A spin-2 Bose gas with collision energies 0, 1, 1: bounds for all particle numbers

N bosons of spin f = 2 share one spatial mode, so each has 5 states. With n_F the number of pairs of total spin F = 0, 2, 4,
H = n₂ + n₄.
Bound the ground-state energy E_N for every N, and the energy per pair e = lim 2E_N/N².

After allowing for any numerical error, bounds are rounded outwards (lower ones down, upper ones up).

The energy per pair is linear in the fractions x_F of pairs with each F, and any condensate bounds it from above. In one Zeeman state the x_F are squared Clebsch–Gordan coefficients, and the energies are about 1 for |2⟩, 1 for |1⟩ and 0.8 for |0⟩. The lowest has x = (1/5, 2/7, 18/35). The state √p |2⟩ + √(1 − p) |−2⟩ has p² + (1 − p)² + (6/5) p(1 − p), which is 4/5 ≤ 0.800 at p = 1/2. A search over all 5 amplitudes finds nothing below the best of these, so e ≤ 0.800, with x ≈ (0.200, 0.286, 0.514).

For k = 1, …, 4, the rank-k multipole's square, N + 2 Σ R_k(F) n_F with the 6j symbol R_k(F) = 5{2 2 F; 2 2 k}, isn't negative. So G_k = Σ R_k(F) x_F ≥ −1/(N − 1), which tends to 0. Minimizing over the x_F under such conditions bounds e from below. Start from e ≥ 0 at x₀ = 1, and each time impose the violated one that gains most.
1. G₃ = (−14 x₀ + 8 x₂ + x₄)/14 is −1 there. Imposing G₃ ≥ 0 gives e ≥ 0.636, at x₀ = 4/11 and x₂ = 7/11. In its place, G₁ (which was −1.0) would give 0.600.
2. G₁ = (−6 x₀ − 3 x₂ + 4 x₄)/6 is −15/22 there. Imposing G₁ ≥ 0 gives e ≥ 0.800, at x₀ = 1/5, x₂ = 2/7 and x₄ = 18/35.
All 4 now hold. As Σ x_F = 1,
x₂ + x₄ = 4/5 + (14/25) G₃ + (6/25) G₁,
so for every N, (4/5) N(N − 1) − (4/5) N ≤ 2E_N ≤ (4/5) N(N − 1).

The two sides meet: e = 4/5, against a mean of 14/15 over all pair states. So the condensate |0⟩ is a global minimum, and any other also has G₁ = G₃ = 0. Unrounded, the best condensate has G₁ = 0, G₂ ≈ 0.29, G₃ = 0, G₄ ≈ 0.29.

At finite N, the bounds on E_N are:
N | ≥ (same certificate) | ≥ (linear program at this N) | ≤ (diagonalization) | ≤ (condensate)
9 | 25.2 | 25.2 | 25.7 | 28.8
12 | 48.0 | 48.0 | 48.1 | 52.8
16 | 89.6 | 89.6 | 89.7 | 96.0
24 | 211.2 | 211.2 | 211.3 | 220.8
40 | 608.0 | 608.0 | 608.1 | 624.0